Anticommuting sets for the transverse-field Ising model on an infinite decorated chain of four sites per cell

Each site has a spin ½ with Pauli matrices X, Y, Z, and a string is a product of these. H is the sum of h over all shifts of the site numbers by multiples of 4. Enclose the ground-state energy per cell, e₀, for
  (a) h = −Z₁Z₃ − Z₂Z₃ − Z₃Z₄ − Z₃Z₇ − Z₄Z₇ − Z₄Z₈ − 2X₁ − 2X₂ − 2X₃ − 2X₄
  (b) h = 3Z₁Z₃ + 3Z₂Z₃ − 2Z₃Z₄ + 3Z₃Z₇ + 3Z₄Z₇ − 2Z₄Z₈ − X₁ − X₂ − X₃ − 3X₄
  (c) h = −3Z₁Z₃ + Z₂Z₃ + Z₃Z₄ − 3Z₃Z₇ + Z₄Z₇ − 3Z₄Z₈ − 3X₁ − 2X₂ − 3X₃ − X₄

Bounds are rounded outwards (lower ones down, upper ones up). Percentages come from the rounded numbers as printed.

(a) Giving each term its own lowest eigenvalue, e₀ ≥ −14. After averaging the state over shifts, a string and its shifts have the same mean. These terms anticommute:
  Z₁Z₃ with X₁, X₃
  Z₂Z₃ with X₂, X₃
  Z₃Z₄ with X₃, X₄
  Z₃Z₇ with X₃, X₇
  Z₄Z₇ with X₄, X₇
  Z₄Z₈ with X₄, X₈
A sum Σ aP of mutually anticommuting strings squares to Σ a², so it is at least −√(Σ a²). Splitting the terms into such groups,
  −2X₁ − Z₁Z₃ ≥ −√(4 + 1) = −√5
  −2X₂ − Z₂Z₃ ≥ −√(4 + 1) = −√5
  −2X₃ − Z₃Z₄ ≥ −√(4 + 1) = −√5
  −2X₄ − Z₄Z₇ ≥ −√(4 + 1) = −√5
  −Z₃Z₇ − Z₄Z₈ ≥ −2 (term by term)
and e₀ ≥ −2 − 4√5 ≥ −10.9443.

Putting a = ⟨P⟩ gives Σ⟨P⟩² ≤ 1 on any such set. These inequalities can be added with weights, even where the sets overlap. The weighted sets
  3 × {Z₁Z₃, X₁}
  3 × {Z₂Z₃, X₂}
  2 × {Z₃Z₄, X₃}
  2 × {Z₃Z₇, X₃}
  2 × {Z₄Z₇, X₄}
  2 × {Z₄Z₈, X₄}
add up to 3⟨Z₁Z₃⟩² + 3⟨Z₂Z₃⟩² + 2⟨Z₃Z₄⟩² + 2⟨Z₃Z₇⟩² + 2⟨Z₄Z₇⟩² + 2⟨Z₄Z₈⟩² + 3⟨X₁⟩² + 3⟨X₂⟩² + 4⟨X₃⟩² + 4⟨X₄⟩² ≤ 14. By Cauchy–Schwarz, with each squared coupling divided by its coefficient in that sum,
  ⟨h⟩² ≤ 14·(1/3 + 1/3 + 1/2 + 1/2 + 1/2 + 1/2 + 4/3 + 4/3 + 4/4 + 4/4) = 308/3,
so e₀ ≥ −10.1325.

For an upper bound, take these blocks side by side (unnormalized, with Z = 1 on ↑), repeated every four sites:
  5|↑↑⟩ + |↑↓⟩ + 3|↓↑⟩ + |↓↓⟩ on sites 1 and 3, with ⟨X₁⟩ = ⟨Z₃⟩ = 8/9, ⟨X₃⟩ = ⟨Z₁Z₃⟩ = 4/9
  3|↑⟩ + 2|↓⟩ on site 2, with ⟨X₂⟩ = 12/13, ⟨Z₂⟩ = 5/13
  4|↑⟩ + |↓⟩ on site 4, with ⟨X₄⟩ = 8/17, ⟨Z₄⟩ = 15/17
A term's mean is the product of its parts' means in the blocks. This gives ⟨h⟩ = −4/9 − (5/13)·(8/9) − (8/9)·(15/17) − (8/9)·(8/9) − (15/17)·(8/9) − (15/17)·(15/17) − 2·(8/9) − 2·(12/13) − 2·(4/9) − 2·(8/17) ≤ −9.3776.

Hence −10.1325 ≤ e₀ ≤ −9.3776, a gap of 8.1% of the trial energy's depth below the spectrum's mean (at 0). A ring of 12 sites gives −9.458 (uncertified).

(b) Term by term, e₀ ≥ −22. Grouping the terms,
  −X₁ + 3Z₁Z₃ ≥ −√(1 + 9) = −√10
  −X₂ + 3Z₂Z₃ ≥ −√(1 + 9) = −√10
  −X₃ + 3Z₃Z₇ ≥ −√(1 + 9) = −√10
  −3X₄ + 3Z₄Z₇ ≥ −√(9 + 9) = −3√2
  −2Z₃Z₄ − 2Z₄Z₈ ≥ −4 (term by term)
and e₀ ≥ −4 − 3√2 − 3√10 ≥ −17.7295.

The weighted sets
  3 × {Z₁Z₃, X₁}
  3 × {Z₂Z₃, X₂}
  2 × {Z₃Z₄, X₄}
  3 × {Z₃Z₇, X₃}
  3 × {Z₄Z₇, X₄}
  2 × {Z₄Z₈, X₄}
add up to 3⟨Z₁Z₃⟩² + 3⟨Z₂Z₃⟩² + 2⟨Z₃Z₄⟩² + 3⟨Z₃Z₇⟩² + 3⟨Z₄Z₇⟩² + 2⟨Z₄Z₈⟩² + 3⟨X₁⟩² + 3⟨X₂⟩² + 3⟨X₃⟩² + 7⟨X₄⟩² ≤ 16. By Cauchy–Schwarz,
  ⟨h⟩² ≤ 16·(9/3 + 9/3 + 4/2 + 9/3 + 9/3 + 4/2 + 1/3 + 1/3 + 1/3 + 9/7) = 2048/7,
so e₀ ≥ −32√14/7 ≥ −17.1048.

For an upper bound, start from the uniform mixture with X₁ = X₂ = X₄ = 1, Z₃Z₇ = −1, repeated every four sites. With c = cos θ and s = sin θ, U = exp(iθG/2) has U†PU = cP + i·sPG if P anticommutes with G. Apply U, with all its repeats, in turn for
  G = Y₁Z₃, c₁ = 3/5, s₁ = −4/5
  G = Y₂Z₃, c₂ = 3/5, s₂ = −4/5
  G = Y₄Z₇, c₃ = 4/5, s₃ = −3/5
Only products of the fixed strings have nonzero means in the starting state, so ⟨Z₁Z₃⟩ = s₁ = −4/5, ⟨Z₂Z₃⟩ = s₂ = −4/5, ⟨Z₃Z₄⟩ = −s₃ = 3/5, ⟨Z₃Z₇⟩ = −1, ⟨Z₄Z₇⟩ = s₃ = −3/5, ⟨Z₄Z₈⟩ = −s₃² = −9/25, ⟨X₁⟩ = c₁ = 3/5, ⟨X₂⟩ = c₂ = 3/5, ⟨X₃⟩ = 0, ⟨X₄⟩ = c₃ = 4/5. This gives ⟨h⟩ = 3·(−4/5) + 3·(−4/5) − 2·(3/5) + 3·(−1) + 3·(−3/5) − 2·(−9/25) − 3/5 − 3/5 − 3·(4/5) = −13.68.

Hence −17.1048 ≤ e₀ ≤ −13.68, a gap of 25% of the trial energy's depth below the spectrum's mean (at 0). A ring of 12 sites, which the trial state does not fit, gives −12.051.

(c) Term by term, e₀ ≥ −21. Grouping the terms,
  −3X₁ − 3Z₁Z₃ ≥ −√(9 + 9) = −3√2
  −2X₂ + Z₂Z₃ ≥ −√(4 + 1) = −√5
  −3X₃ − 3Z₃Z₇ ≥ −√(9 + 9) = −3√2
  −X₄ − 3Z₄Z₈ ≥ −√(1 + 9) = −√10
  Z₃Z₄ + Z₄Z₇ ≥ −2 (term by term)
and e₀ ≥ −2 − 6√2 − √5 − √10 ≥ −15.8837.

The weighted sets
  4 × {Z₁Z₃, X₁}
  2 × {Z₂Z₃, X₂}
  1 × {Z₃Z₄, X₃}
  3 × {Z₃Z₇, X₃}
  1 × {Z₄Z₇, X₇}
  3 × {Z₄Z₈, X₄}
add up to 4⟨Z₁Z₃⟩² + 2⟨Z₂Z₃⟩² + ⟨Z₃Z₄⟩² + 3⟨Z₃Z₇⟩² + ⟨Z₄Z₇⟩² + 3⟨Z₄Z₈⟩² + 4⟨X₁⟩² + 2⟨X₂⟩² + 5⟨X₃⟩² + 3⟨X₄⟩² ≤ 14. By Cauchy–Schwarz,
  ⟨h⟩² ≤ 14·(9/4 + 1/2 + 1 + 9/3 + 1 + 9/3 + 9/4 + 4/2 + 9/5 + 1/3) = 3598/15,
so e₀ ≥ −15.4877.

For an upper bound, take these blocks side by side, repeated every four sites:
  3|↑⟩ + 2|↓⟩ on site 2, with ⟨X₂⟩ = 12/13, ⟨Z₂⟩ = 5/13
  |↑↑↑⟩ + 3|↑↑↓⟩ + |↑↓↑⟩ + 7|↑↓↓⟩ on sites 4, 5 and 7, with ⟨X₄⟩ = 0, ⟨Z₄⟩ = 1, ⟨X₅⟩ = 11/15, ⟨X₇⟩ = 1/3, ⟨Z₇⟩ = ⟨Z₄Z₇⟩ = −14/15, ⟨Z₅Z₇⟩ = 2/3
This gives ⟨h⟩ = −3·(2/3) + (5/13)·(−14/15) − 14/15 − 3·(−14/15)·(−14/15) − 14/15 − 3 − 3·(11/15) − 2·(12/13) − 3·(1/3) ≤ −14.8851.

Hence −15.4877 ≤ e₀ ≤ −14.8851, a gap of 4.0% of the trial energy's depth below the spectrum's mean (at 0). A ring of 12 sites gives −14.990.